A donor in an oblate valley

The masses along x, y and z are 1, 1 and 0.5. In effective atomic units H = ½p_x² + ½p_y² + p_z² − 1/r. Enclose E, the third level with L_z = m = 2 and even parity under z → −z, in the 3D continuum.

Bounds are rounded outwards (lower ones down, upper ones up), and each ε up to which W ≥ 0 is proved is rounded down. Gaps and percentages come from the printed numbers.

Lowering every inverse mass to 1 leaves a Coulomb level with n = 5, so E ≥ −1/(2·1·5²) ≥ −0.02000.

To prove E ≥ ε, show that H − ε has at most two negative eigenvalues. For a share t of the kinetic energy, write H − ε = [t(p² + λ²)/2 − 1/r] + W. The bracket is diagonal in the Sturmians, which are Coulomb functions with the common exponent λ and ⟨1/r⟩ = 1. Its entries are tλn − 1, with n = radial nodes + ℓ + 1, so only the first few are negative. W is a sum of squares ‖Xψ‖². Projecting each Xψ on a few Sturmians can only lower it, and leaves a finite matrix (Bazley–Fox).

Take t = 1, λ = 0.2 and ε = −0.02001, so that W = 0.5p_z² + 0.00001. Drop the last term, which is positive. Let c₁ to c₁₂ be ψ's coefficients on (nℓ) = 3d, 4d, 5d, 5g, 6d, 6g, 7d, 7g, 7i, 8d, 8g, 8i. The bracket is nonnegative on all others, and on these it gives
  −0.4c₁² − 0.2c₂² + 0.2c₅² + 0.2c₆² + 0.4c₇² + 0.4c₈² + 0.4c₉² + 0.6c₁₀² + 0.6c₁₁² + 0.6c₁₂².
Projected on n ≤ 7, the term in p_z² adds
  0.04273(c₁ + (23√6/141)c₂ − 0.02321c₃ − 1.474c₄ − (4√14/329)c₅ − 0.5595c₆ − (√14/47)c₇ − 0.2783c₈ − (5√7/329)c₁₀ − 0.1193c₁₁)²
  + 0.04894(c₂ + (3√14/23)c₃ + (√42/69)c₄ − (4√21/161)c₅ − 1.400c₆ − (√21/23)c₇ − (√2310/69)c₈ − (5√42/322)c₁₀ − 0.2985c₁₁)²
  + 0.05217(c₃ + (√3/9)c₄ + (5√6/28)c₅ + (√30/42)c₆ − (√6/6)c₇ − (√165/9)c₈ − (5√3/42)c₁₀ − (√165/21)c₁₁)²
  + 0.1047(c₄ + (3√10/35)c₆ − (√55/55)c₈ − 1.223c₉ − (3√55/385)c₁₁ − 0.3269c₁₂)²
  + 0.04592(c₅ + (2√5/15)c₆ − (√2/3)c₁₀ − (2√110/15)c₁₁)²
  + 0.1000(c₆ − (√22/22)c₁₁ − (4√11/11)c₁₂)².
The sum has the diagonal −0.357, −0.144, 0.0638, 0.200, 0.257, 0.422, 0.411, 0.535, 0.557, 0.613, 0.719, 0.757. Eliminating c₁₂ down to c₁ gives the pivots 0.757, 0.718, 0.611, 0.554, 0.530, 0.408, 0.394, 0.245, 0.164, 0.043, −0.167, −0.381. With only two negative pivots, E ≥ −0.02001.

Now every square is projected on n ≤ N + 1 and ℓ ≤ max ℓ + 1. The upper bound is Rayleigh–Ritz's on n ≤ N, with its own λ, and both are checked in interval arithmetic.
N | max ℓ | functions | λ | t | lower | upper | gap/binding | seconds, given λ
5 | 4 | 4 | 0.2 | 0.93 | −0.01882 | −0.0168 | 0.11 | 0.07
7 | 6 | 9 | 0.25 | 0.58 | −0.01824 | −0.018052 | 0.010 | 0.07
9 | 8 | 16 | 0.25 | 0.58 | −0.018136 | −0.018101 | 0.0019 | 0.08
12 | 11 | 30 | 0.3 | 0.4 | −0.0181159 | −0.01811298 | 1.6e-4 | 0.08
16 | 12 | 54 | 0.3 | 0.4 | −0.01811373 | −0.018113480 | 1.4e-5 | 0.1
22 | 14 | 98 | 0.4 | 0.22 | −0.0181135079 | −0.0181135003 | 4.2e-7 | 0.1
The binding energy obeys 0.0181135003 ≤ −E ≤ 0.0181135079, and relative gaps use its lower end. The earlier lower bounds fall short of the best upper one by 10% (heaviest mass) and 10% (the worked projection).

At N = 16 and ε = −0.01811373, W = 0.3(p_x² + p_y²) + 0.8p_z² + 0.00011373. Without the term in p_x² + p_y², the bound is −0.040; without p_z², the bound is −0.0275.

Keeping only the lowest angular momenta, at N = 16 and the same λ, with t searched afresh:
max ℓ | its weight in ψ at N = 22 (uncertified) | lower | upper
2 | 0.96197 | −0.0217 | −0.01749
4 | 0.03635 | −0.018172 | −0.018069
6 | 0.00162 | −0.0181155 | −0.0181114
8 | 5.1e-5 | −0.01811378 | −0.01811340
10 | 1.4e-6 | −0.01811373 | −0.018113478

At N = 16 and λ = 0.3, a small t leaves more Sturmians with tλn < 1, and a large t makes W ≥ 0 fail sooner:
t | 1/(tλ) | W ≥ 0 is proved up to ε = | lower
0.04 | 83.3 | −0.00180 | none found
0.1 | 33.3 | −0.00450 | none found
0.2 | 16.7 | −0.00900 | −0.01811387
0.4 | 8.33 | −0.01800 | −0.01811373
0.69 | 4.83 | −0.03105 | −0.0311

The best Ritz function's moments (uncertified) are ⟨1/r⟩ ≈ 0.0362, ⟨x² + y²⟩ ≈ 1390, ⟨z²⟩ ≈ 230, ⟨p_x² + p_y²⟩ ≈ 0.0308 and ⟨p_z²⟩ ≈ 0.00272.

Other levels, bounded the same way:
sector | level | lower | upper | level − E ≥ | ≤
m = 0, even in z | 1 | −0.390903 | −0.390879 | −0.372790 | −0.372765
m = 0, odd in z | 1 | −0.080815 | −0.080808 | −0.062702 | −0.062694
m = 1, even in z | 1 | −0.107280 | −0.107279 | −0.089167 | −0.089165
m = 2, even in z | 1 | −0.049708 | −0.049706 | −0.031595 | −0.031592

Varying the mass along z:
mass along z | binding at least | at most
0.15 | 0.014706 | 0.014707
0.35 | 0.017134 | 0.017136
0.5 | 0.018113 | 0.018114
0.7 | 0.019023 | 0.019024